Choosing N-representability conditions beyond P, Q and G: 8 electrons in 7 orbitals of maleic anhydride with its C5–O6 bond stretched to 2.35 Å

Maleic anhydride (C₄H₂O₃, SMILES O=C1C=CC(=O)O1, with its heavy atoms numbered from the left), with its C5–O6 bond stretched from 1.19 to 2.35 Å. It lies in the xy plane. Bond lengths in Å: C4–C5 1.49. We keep 8 electrons in 7 localized RHF/6-31G orbitals, and freeze the other 42. Filled in the mean field: 1 = s(O6), 2 = σ(C4–C5), 3 = sp(C5), 4 = pz(O6). Empty: 5 = pz(C5), 6 = p(O6), 7 = σ*(C4–C5).

H = Σ h_pq E_pq + ½ Σ (pq|rs)(E_pq E_rs − δ_qr E_ps), where E_pq = a_p†a_q + b_p†b_q, and a and b annihilate up and down electrons. Our bounds are for this finite model, defined by these rounded integrals, with h_pq = h_qp, (pq|rs) = (qp|rs) = (rs|pq) and all others zero. Repulsion integrals under 6 were replaced by their mean field. All energies are in millihartree.
h11 = −4295, h22 = −3128, h33 = −3149, h44 = −3610, h55 = −2602, h66 = −3622, h77 = −2127, h12 = 9, h13 = −71, h16 = 155, h17 = 27, h23 = −151, h26 = −76, h27 = 277, h36 = 171, h37 = 7, h45 = 46, h67 = 20
(11|11) = 796, (11|22) = 184, (11|33) = 300, (11|44) = 763, (11|55) = 211, (11|66) = 741, (11|77) = 186, (22|22) = 711, (22|33) = 414, (22|44) = 183, (22|55) = 478, (22|66) = 214, (22|77) = 642, (33|33) = 634, (33|44) = 294, (33|55) = 511, (33|66) = 347, (33|77) = 430, (44|44) = 789, (44|55) = 210, (44|66) = 691, (44|77) = 185, (55|55) = 564, (55|66) = 249, (55|77) = 479, (66|66) = 750, (66|77) = 218, (77|77) = 629
(13|13) = 10, (14|14) = 155, (16|16) = 147, (23|23) = 16, (25|25) = 31, (27|27) = 154, (35|35) = 68, (36|36) = 61, (37|37) = 29, (46|46) = 38, (56|56) = 6, (57|57) = 31
(11|17) = −9, (11|26) = 29, (11|27) = −21, (11|36) = −117, (11|37) = 11, (11|45) = −31, (22|16) = −24, (22|23) = 14, (22|26) = −24, (22|36) = 69, (22|37) = −43, (22|45) = 11, (22|67) = −7, (33|16) = −48, (33|23) = 14, (33|27) = −104, (33|36) = 92, (33|37) = 20, (33|45) = 10, (33|67) = 10, (44|16) = −6, (44|17) = −9, (44|26) = 27, (44|27) = −21, (44|36) = −106, (44|37) = 10, (44|45) = −33, (55|16) = −30, (55|23) = 19, (55|26) = −9, (55|27) = −108, (55|36) = 89, (55|45) = 13, (55|67) = 7, (66|13) = 6, (66|16) = −13, (66|17) = −8, (66|26) = 28, (66|27) = −33, (66|36) = −104, (66|37) = 13, (66|45) = −25, (66|67) = 7, (77|16) = −25, (77|23) = 8, (77|26) = −22, (77|36) = 73, (77|37) = −31, (77|45) = 11
(12|16) = 7, (13|16) = −36, (14|15) = −9, (14|35) = 7, (16|27) = 6, (23|27) = −16, (23|36) = 6, (23|37) = −16, (25|35) = 27, (25|56) = 6, (25|57) = −29, (26|36) = −9, (27|36) = −26, (27|37) = −11, (27|67) = −11, (34|46) = −10, (35|56) = 20, (35|57) = −23, (36|45) = 9, (37|67) = 9

How cheaply can we bound the energy E of the lowest singlet to within 4? The variational 2-RDM (two-electron reduced density matrix) lower bound, or bootstrap, is a semidefinite program. Its unknowns are the one- and two-body moments (expectation values), and it minimizes ⟨H⟩ under conditions that the true state meets. The moments that it finds, the minimizer, need not be those of any state. They can be taken real, and averaged over spin rotations and the changes of orbitals' signs that leave H unchanged. We start with the sum rules ⟨N⟩ = 8, ⟨E_pq N⟩ = 8⟨E_pq⟩ and ⟨S²⟩ = 0, and with ⟨O†O⟩ ≥ 0 for every O that removes two electrons (the P condition), adds two (Q) or moves one (G). At each step we try further conditions, going on to larger ones, up to a limit, if none gains much. We shortlist them by their results, and from that list keep the cheapest that meets the target, or else the cheapest that gains at least two thirds as much as the best.

For orbital 1, say, α1 = a1†a1, β1 = b1†b1, α1′ = 1 − α1, n1 = E11, m1 = 2 − n1, S1 is its spin, and z1, s1 and d1 project on zero, single and double occupation. A configuration lists the number of electrons in each orbital. The upper bound comes from a truncated configuration-interaction (CI) trial state, here multireference CISD (up to two electrons moved from 2211110 or 2222000), at −17306.22. Its main configurations, with their weights rounded down, are 2211110 45.1%, 2222000 32.4%, 2221100 15.3%, 2121110 2.5%, 2220020 1.3%, 2212010 0.92%. We build several such states with the help of full CI, which is affordable here, and pick one with a small error. Full CI also guides the search, by showing how much is left to gain. Numbers are computed in floating point unless they are called proved. Proved bounds are rounded outwards. Unproved energies and gains can be off by 1 in their last digit, as we round them so that they add up. Working uses the printed numbers, an expectation value given without working uses the unrounded moments, and a 0 may be a small number rounded.

Step 1. P, Q and G give −17331.52, which leaves a gap of 25.30. We show a few of the moments, rounded, in units of 10⁻³. We mostly pick ones that differ a lot from the trial state's, or that a test below depends on.
moment | meaning | trial state | minimizer
m3 | holes in sp(C5) | 488 | 438
z3 | sp(C5) empty | 11 | 46
S3·S4 | spin correlation of sp(C5) and pz(O6) | −201 | −136
S5·S6 | spin correlation of pz(C5) and p(O6) | −210 | −133
E43² | a pair from sp(C5) to pz(O6) | 10 | 57
E63² | a pair from sp(C5) to p(O6) | −103 | −289
E72² | a pair from σ(C4–C5) to σ*(C4–C5) | −114 | −193
Against the trial state, the minimizer changes the terms of H that move no electrons by −5.4. Among the others, it saves most on moving a pair from σ(C4–C5) to σ*(C4–C5) (−12.2), then a pair from sp(C5) to p(O6) (−11.4).
With K = n5 + n6 + n7 electrons excited, ⟨K(K − 1)⟩/⟨K⟩ would be 1 for double excitations alone. It is 0.90 in the trial state and 1.22 in the minimizer, whose excitations come in larger bunches.

Erdahl's T1 condition is ⟨O†O + OO†⟩ ≥ 0 for any sum O of products of three annihilators. The three-body terms cancel. T2 is like T1, but for products of a creator followed by two annihilators. The negative eigenvalues of the whole T1 matrix, over spin orbitals, add up to −772 in those units, with most weight on products of the orbitals 446 (10%), 355 (9%), 345 (9%) and 257 (8%). Those of T2 add up to −3534, led by 4†35 (6%), 5†46 (6%), 6†45 (5%) and 6†35 (4%).

To find the numbered tests, we scan thousands of simple inequalities at the minimizer, and pick a few that it breaks, favouring short ones with a large estimated gain.

(1) An orbital that is empty or doubly occupied acts as a spin ½ (Anderson's pseudospin), which adding a pair flips. W = ¼[(n3 − 1)(n4 − 1) + (E34² + E43²)] is a product of the pseudospins of sp(C5) and pz(O6). It is ¼ or −¾ if neither is singly occupied, and otherwise 0. So W ≤ ¼(1 − s4).
⟨¼(1 − s4) − W⟩ = ⟨¼ m3 + ½ z4 − ¼ m3m4 − ½ E43²⟩ = ¼(438) + ½(23) − ¼(485) − ½(57) = −28.75, which is impossible. The trial state gives 6.4.

(2) W = 3 S3·S6 − 5 S3·S5 vanishes unless sp(C5) has an unpaired electron. If only orbital 6 has one too, W ≥ −9/4, and if only 5 has, W ≥ −5/4. If both have, W is −½ in the quartet and −3 or 4 in the doublets. So W ≥ −3 s3.
⟨3 s3 + 3 S3·S6 − 5 S3·S5⟩ = 3(345) + 3(−217) − 5(95) = −91, which is impossible. The trial state gives 63.

Braces limit O to some orbitals. Doublet or quartet limits O to that spin. We can ask that a few orbitals have a positive reduced density matrix, with only the electron numbers and spins that the other orbitals can complete. Its higher moments are new unknowns, shared with any other condition on those orbitals.
A condition's cost is its number of Lagrange multipliers: one for an equation or inequality, and r(r + 1)/2 for each spin block with r rows, which makes 3724 for P, Q and G. Its least eigenvalue is that of its matrix at the current minimizer, in the moments' units, with a row for each distinct product of operators. Its gain is the rise in the bound when we add it and solve again. A density matrix has a row for each allowed state. Higher moments are chosen to make the least eigenvalue as large as possible, even where kept conditions share them.
To search for good orbitals for a type of condition, we estimate the gains of many choices, solve with up to three of the most promising, and list the best. Other candidates may just take the orbitals of a numbered test. In all we solve with 15 conditions, and list 7.
condition | cost | least eigenvalue | gain
density matrix of {3,4} | 15 | −14 | 1.73
T1 on {3,4,6} | 37 | −38 | 2.50
density matrix of {3,5,6} | 105 | −3.3 | 5.26
density matrix of {3,4,6} | 105 | −5.4 | 8.12
quartet T1 on {2,3,4,5,6,7} | 210 | −7.9 | 2.17
quartet T2 on {3,4,5,6} | 300 | −64 | 4.95
density matrices of {3,4,5}, {3,4,6} and {4,5,6} | 315 | −5.4 | 8.85
We keep the density matrix of {3,4,6}, and the gap falls to 17.18.

Step 2.
moment | meaning | trial state | minimizer
m2m3 | holes in σ(C4–C5) times holes in sp(C5) | 7 | 33
m2n7 | holes in σ(C4–C5) times electrons in σ*(C4–C5) | 20 | 45
S4·S6 | spin correlation of pz(O6) and p(O6) | 118 | 91
S5·S6 | spin correlation of pz(C5) and p(O6) | −210 | −178
E72² | a pair from σ(C4–C5) to σ*(C4–C5) | −114 | −187

The negative eigenvalues of T1 add up to −468, led by 257 (11%), 267 (8%), 345 (8%) and 355 (6%). Those of T2 add up to −2102, led by 6†35 (4%), 5†46 (4%), 4†35 (4%) and 6†45 (3%).

(3) An odd number of electrons in σ(C4–C5), p(O6) and σ*(C4–C5) leaves a net spin. With Y = m2 − n6 − n7 + 1 and T = S2 + S6 + S7, Y + 2Tz is odd, so its square is at least 1, and averaging over rotations gives 3Y² + 4T² ≥ 3.
⟨Y²⟩ = ⟨1 + 3 m2 − n6 − n7 + 2 z2 + 2 d6 + 2 d7 − 2 m2n6 − 2 m2n7 + 2 n6n7⟩ = 1000 + 3(49) − 520 − 24 + 2(11) + 2(28) + 2(11) − 2(59) − 2(45) + 2(19) = 533
⟨T²⟩ = ⟨¾ s2 + ¾ s6 + ¾ s7 + 2 S2·S6 + 2 S2·S7 + 2 S6·S7⟩ = ¾(26) + ¾(464) + ¾(2) + 2(−17) + 2(−1) + 2(−1) = 331
⟨3Y² + 4T² − 3⟩ = 3(533) + 4(331) − 3000 = −77, which is impossible. The trial state gives 34.

(4) This tests the amplitude for moving an electron from σ(C4–C5) to sp(C5) with the T2 operators u = b3†a2b7, v = b3†a3b7 and w = a7†a2a3, writing (u,v) for ⟨u†v + vu†⟩.
(u,u) = ⟨α2β3′β7 + α2′β3β7′⟩ = ⟨½ m2 − ¼ m2m3 − ¼ m2n7 + ¼ m3n7 + ⅓ S2·S3 − ⅓ S2·S7 − ⅓ S3·S7⟩ = ½(49) − ¼(33) − ¼(45) + ¼(22) + ⅓(−2) − ⅓(−1) − ⅓(2) = 9.5
(v,v) = ⟨α3β3′β7 + α3′β3β7′⟩ = ⟨½ m3 − z3 − ⅔ S3·S7⟩ = ½(456) − 16 − ⅔(2) ≈ 211
(w,w) = ⟨α2α3α7′ + α2′α3′α7⟩ = ⟨1 − ½ m2 − ½ m3 − ½ n7 + ¼ m2m3 + ¼ m2n7 + ¼ m3n7 + ⅓ S2·S3 − ⅓ S2·S7 − ⅓ S3·S7⟩ = 1000 − ½(49) − ½(456) − ½(24) + ¼(33) + ¼(45) + ¼(22) + ⅓(−2) − ⅓(−1) − ⅓(2) = 759.5
(u,v) = ⟨−a3†a2 + a3†a2β3′ + a3†a2β7⟩ = ⟨−½ E32 + ½ m3E32 + ⅓ E32n7 + ⅙ E72E37⟩ = −½(104) + ½(−2) + ⅓(0) + ⅙(−1) ≈ −53
(u,w) = ⟨a7†b7†b3a3⟩ = ⟨½ E73²⟩ = ½(−48) = −24
(v,w) = ⟨−a7†b7†b3a2⟩ = ⟨−½ E72E73⟩ = −½(6) = −3
For O = 20u + 5v + w, (O,O) = 400(9.5) + 25(211) + 759.5 + 200(−53) + 40(−24) + 10(−3) = −1755.5, which is impossible. The trial state gives 1204.

Three sets in braces give the orbitals for each of O's three factors.
We solve with 15 conditions, and list 7.
condition | cost | least eigenvalue | gain
(4) with any coefficients | 6 | −4.5 | 0.55
(3) for every choice of orbitals | 35 | – | 0.17
density matrix of {2,3,7} | 105 | −0.49 | 1.90
T2 on {3,7}†{2,3}{3,7} | 126 | −5.2 | 0.77
quartet T1 on {2,3,4,5,6,7} | 210 | −7.2 | 1.78
T1 on {2,3,5,7} | 220 | −7.6 | 3.00
quartet T2 on {2,3,6,7} | 300 | −5.5 | 1.81
We keep T1 on {2,3,5,7}, and the gap falls to 14.18.

Step 3. The unit is now 10⁻⁴.
moment | meaning | trial state | minimizer
n5 | electrons in pz(C5) | 6511 | 6225
S3·S4 | spin correlation of sp(C5) and pz(O6) | −2015 | −1705
S5·S6 | spin correlation of pz(C5) and p(O6) | −2099 | −1756
E72² | a pair from σ(C4–C5) to σ*(C4–C5) | −1142 | −1708
E63E45 | electrons from sp(C5) to p(O6) and from pz(C5) to pz(O6) | −136 | 703

The negative eigenvalues of T1 add up to −4493, led by 345 (8%), 267 (7%), 466 (6%) and 257 (5%). Those of T2 add up to −20554, led by 6†35 (4%), 6†45 (4%), 4†36 (4%) and 5†46 (4%).

(5) This tests the amplitude for moving two electrons from pz(O6) and pz(C5) to p(O6) with the T2 operators u = b6†a4a5, v = b4†a3a5, w = b5†a5a6 and x = b4†a3a4.
(u,u) = ⟨α4α5β6′ + α4′α5′β6⟩ = ⟨½ n5 − ¼ m4n5 + ¼ m4n6 − ¼ n5n6 + ⅓ S4·S5 + ⅓ S4·S6 + ⅓ S5·S6⟩ = 96
(v,v) = ⟨α3β4′α5 + α3′β4α5′⟩ = ⟨½ m3 − ¼ m3m4 − ¼ m3n5 + ¼ m4n5 + ⅓ S3·S4 + ⅓ S3·S5 + ⅓ S4·S5⟩ = 98
(w,w) = ⟨α5β5′α6 + α5′β5α6′⟩ = ⟨½ n5 − d5 + ⅔ S5·S6⟩ = 1858
(x,x) = ⟨α3α4β4′ + α3′α4′β4⟩ = ⟨½ m4 − z4 + ⅔ S3·S4⟩ = 1897
(u,v) = ⟨−a3†b6†b4a4⟩ = ⟨−½ E34E64⟩ = 93
(u,w) = ⟨a6†b6†b5a4⟩ = ⟨½ E64E65⟩ = −427
(u,x) = ⟨a3†b6†b4a5⟩ = ⟨⅙ E34E65 + ⅓ E64E35⟩ = −128
(v,w) = ⟨a6†b4†b5a3⟩ = ⟨⅙ E43E65 + ⅓ E63E45⟩ = 90
(v,x) = ⟨−a5†a4α3′ + a5†a4β4′⟩ = ⟨½ E54m4 − ⅙ E54m3 − ⅙ E53E34⟩ = −386
(w,x) = 0
For O = 9u − 8v + 2w − x, (O,O) = 81(96) + 64(98) + 4(1858) + 1897 − 144(93) + 36(−427) − 18(−128) − 32(90) + 16(−386) − 4(0) = −12139, which is impossible. The trial state gives 10192. Mixing in 12139/22331 ≈ 54% of the trial state would repair it, so alone it can close at most that much of the gap.

(6) An odd number of electrons in sp(C5), pz(O6) and pz(C5) leaves a net spin. With Y = m3 + m4 − n5 − 1 and T = S3 + S4 + S5, Y + 2Tz is odd, so 3Y² + 4T² ≥ 3.
⟨Y²⟩ = ⟨1 − m3 − m4 + 3 n5 + 2 z3 + 2 z4 + 2 d5 + 2 m3m4 − 2 m3n5 − 2 m4n5⟩ = 5442
⟨T²⟩ = ⟨¾ s3 + ¾ s4 + ¾ s5 + 2 S3·S4 + 2 S3·S5 + 2 S4·S5⟩ = 3278
⟨3Y² + 4T² − 3⟩ = 3(5442) + 4(3278) − 30000 = −562, which is impossible. The trial state gives 356. So alone it can close at most 562/918 ≈ 61% of the gap.

T2′ extends T2 by letting each of its two squares add its own single annihilators, on any of the same orbitals, to O.
We solve with 30 conditions, and list 12. From a long list like this one we also drop some at random, but never the best of all.
condition | cost | least eigenvalue | gain
(6) alone | 1 | – | 0.11
(5) alone | 1 | – | 0.18
(5) with any coefficients | 10 | −82 | 0.29
T1 on {3,4,5} | 37 | −137 | 0.28
density matrix of {2,3,7} | 105 | −2.4 | 0.77
density matrix of {1,3,6} | 105 | −2.3 | 0.96
quartet T1 on {2,3,4,5,6,7} | 210 | −55 | 1.11
quartet T2 on {3,4,5,6} | 300 | −226 | 1.04
T2′ on {2,3,7} | 606 | −31 | 0.36
T1 on {2,3,5,6,7} | 875 | −103 | 2.17
quartet T2 on {2,3,4,5,6}†{3,5,6}{2,4,5,6} | 1035 | −286 | 2.06
density matrices of {2,3,5,6} and {2,3,6,7} | 1804 | −3.8 | 5.68
We keep the density matrices of {2,3,5,6} and {2,3,6,7}, and the gap falls to 8.50.

Step 4.
moment | meaning | trial state | minimizer
m4 | holes in pz(O6) | 6707 | 7178
S4·S5 | spin correlation of pz(O6) and pz(C5) | −3885 | −4261
E63 | an electron from sp(C5) to p(O6) | −3427 | −3728
E72² | a pair from σ(C4–C5) to σ*(C4–C5) | −1142 | −1526
E54n5 | an electron from pz(O6) to pz(C5), times electrons in pz(C5) | −88 | −424
Against the trial state, the minimizer changes the terms of H that move no electrons by +24.9. Among the others, it saves most on moving an electron from sp(C5) to p(O6) (−15.1), then a pair from σ(C4–C5) to σ*(C4–C5) (−5.9), then an electron from pz(O6) to pz(C5) (−5.5).

The negative eigenvalues of T1 add up to −3290, led by 445 (11%), 446 (8%), 366 (8%) and 345 (8%). Those of T2 add up to −15641, led by 4†36 (7%), 6†45 (6%), 4†35 (5%) and 5†36 (4%).

(7) This tests the amplitude for moving an electron from pz(O6) to pz(C5) with the T2 operators u = b5†a4a6, v = b5†a5a6, w = b4†a5a6 and x = b5†a3a5.
(u,u) = ⟨α4β5′α6 + α4′β5α6′⟩ = ⟨½ n6 + ¼ m4n5 − ¼ m4n6 − ¼ n5n6 + ⅓ S4·S5 + ⅓ S4·S6 + ⅓ S5·S6⟩ = 115
(v,v) = ⟨α5β5′α6 + α5′β5α6′⟩ = ⟨½ n5 − d5 + ⅔ S5·S6⟩ = 2043
(w,w) = ⟨β4′α5α6 + β4α5′α6′⟩ = ⟨1 − ½ m4 − ½ n5 − ½ n6 + ¼ m4n5 + ¼ m4n6 + ¼ n5n6 + ⅓ S4·S5 + ⅓ S4·S6 + ⅓ S5·S6⟩ = 2813
(x,x) = ⟨α3α5β5′ + α3′α5′β5⟩ = ⟨½ n5 − d5 + ⅔ S3·S5⟩ = 4219
(u,v) = ⟨−a5†a4β5 + a5†a4α6⟩ = ⟨−½ E54n5 + ⅙ E54n6 − ⅙ E64E56⟩ = 493
(u,w) = ⟨−a5†b5†b4a4⟩ = ⟨−½ E54²⟩ = 104
(u,x) = ⟨a4†a6†a5a3⟩ = ⟨⅙ E43E65 − ⅙ E63E45⟩ = −290
(v,w) = ⟨b5†b4 − b5†b4α5 − b5†b4α6⟩ = ⟨½ E54 − ½ E54n5 − ⅓ E54n6 − ⅙ E64E56⟩ = 1746
(v,x) = ⟨−a6†a3α5 + a6†a3β5⟩ = ⟨⅙ E63n5 + ⅓ E53E65⟩ = −612
(w,x) = ⟨a6†b5†b4a3⟩ = ⟨⅙ E53E64 + ⅓ E63E54⟩ = −1877
For O = 7u − 3v + 2w + x, (O,O) = 49(115) + 9(2043) + 4(2813) + 4219 − 42(493) + 28(104) + 14(−290) − 12(1746) − 6(−612) + 4(−1877) = −7149, which is impossible. The trial state gives 4272.

We solve with 18 conditions, and list 11.
condition | cost | least eigenvalue | gain
(7) with any coefficients | 10 | −116 | 0.23
density matrix of {1,3,6} | 105 | −1.7 | 0.67
density matrices of {1,2,6}, {1,3,6}, {3,4,5} and {4,5,6} | 420 | −16 | 1.13
T1 on {2,3,5,6,7} | 875 | −11 | 0.20
T1 on {2,3,4,5,6} | 875 | −342 | 0.62
density matrix of {3,4,5,6} | 902 | −11 | 1.35
T1 on {2,3,4,5,6,7} | 2695 | −347 | 1.26
T2′ on {3,4,5,6}†{3,4,5,6}{2,3,4,5,6} | 6491 | −587 | 0.77
all of T1 | 6958 | −356 | 1.59
T2′ on {2,3,4,5,6} | 10455 | −614 | 0.81
T2 on {1,2,3,4,5,6}†{3,4,5,6}{2,3,4,5,6} | 12270 | −474 | 0.90
The last addition has cut the gain of T1 on {2,3,5,6,7} from 2.17 to 0.20. We keep the density matrices of {1,2,6}, {1,3,6}, {3,4,5} and {4,5,6}, and the gap falls to 7.37.

Step 5.
moment | meaning | trial state | minimizer
m4 | holes in pz(O6) | 6707 | 7060
n5 | electrons in pz(C5) | 6511 | 6844
S4·S5 | spin correlation of pz(O6) and pz(C5) | −3885 | −4184
E63 | an electron from sp(C5) to p(O6) | −3427 | −3711
E72² | a pair from σ(C4–C5) to σ*(C4–C5) | −1142 | −1522

The negative eigenvalues of T1 add up to −1930, led by 445 (11%), 257 (10%), 466 (7%) and 366 (7%). Those of T2 add up to −8798, led by 4†36 (6%), 6†45 (5%), 6†35 (4%) and 4†35 (4%).

condition | cost | least eigenvalue | gain
density matrices of {1,2,3}, {1,2,4}, {1,3,5} and {2,4,7} | 420 | −0.83 | 0.11
quartet T1 | 630 | −31 | 0.19
all of T1 | 6958 | −249 | 1.02
quartet T2 | 10878 | −247 | 0.85
T2′ on {1,2,3,4,5,6,7}†{3,4,5}{1,2,3,6,7} | 28504 | −213 | 1.03
We keep all of T1, and the gap falls to 6.35.

Step 6.
moment | meaning | trial state | minimizer
m4 | holes in pz(O6) | 6707 | 6962
n5 | electrons in pz(C5) | 6511 | 6738
S4·S5 | spin correlation of pz(O6) and pz(C5) | −3885 | −4118
E63 | an electron from sp(C5) to p(O6) | −3427 | −3667
E72² | a pair from σ(C4–C5) to σ*(C4–C5) | −1142 | −1507

The negative eigenvalues of T2 add up to −603, led by 1†15 (6%), 1†14 (6%), 4†35 (4%) and 4†25 (4%).

We solve with 4 conditions, and list 3.
condition | cost | least eigenvalue | gain
density matrices of {1,2,3}, {1,2,4}, {1,3,5} and {1,3,7} | 420 | −0.23 | 0.03
density matrix of {1,3,4,6} | 902 | −0.39 | 0.68
T2′ on {1,2,3,4,5,6,7}†{3,4,5}{1,2,3,6,7} | 28504 | −14 | 0.23
We keep the density matrix of {1,3,4,6}, and the gap falls to 5.67.

In one more step we solve with 3 conditions, but the one that we would keep narrows the gap by only 3%. We stop without it.

These six additions cost 10409, and fall short of the target. Leaving out each addition in turn would lose 0.00, 0.00, 1.29, 0.15, 0.91 and 0.68. For comparison, P, Q and G would leave 11.62 with all of T1 at a cost of 6958, or 7.60 with all of T2′ at a cost of 74781.

For the conditions that we kept, the Lagrange multipliers write H as a constant plus terms with nonnegative expectation values (a sum-of-squares certificate, too long to print). Rounding them and the trial state, checking in exact arithmetic and rounding the result outwards proves −17311.90 ≤ E ≤ −17306.22.
Evaluating the certificate in the trial state shows where the remaining gap is, rounded so as to add up: 0.11 in P, 0.43 in Q, 3.18 in G, 0.11 in the density matrix of {3,4,6}, 0.64 in the density matrices of {2,3,5,6} and {2,3,6,7}, 0.11 in the density matrices of {1,2,6}, {1,3,6}, {3,4,5} and {4,5,6}, 0.66 in all of T1 and 0.43 in the density matrix of {1,3,4,6}. The other condition has under 0.01. Full CI gives −17309.07, so 2.85 of the gap is the trial state's own error.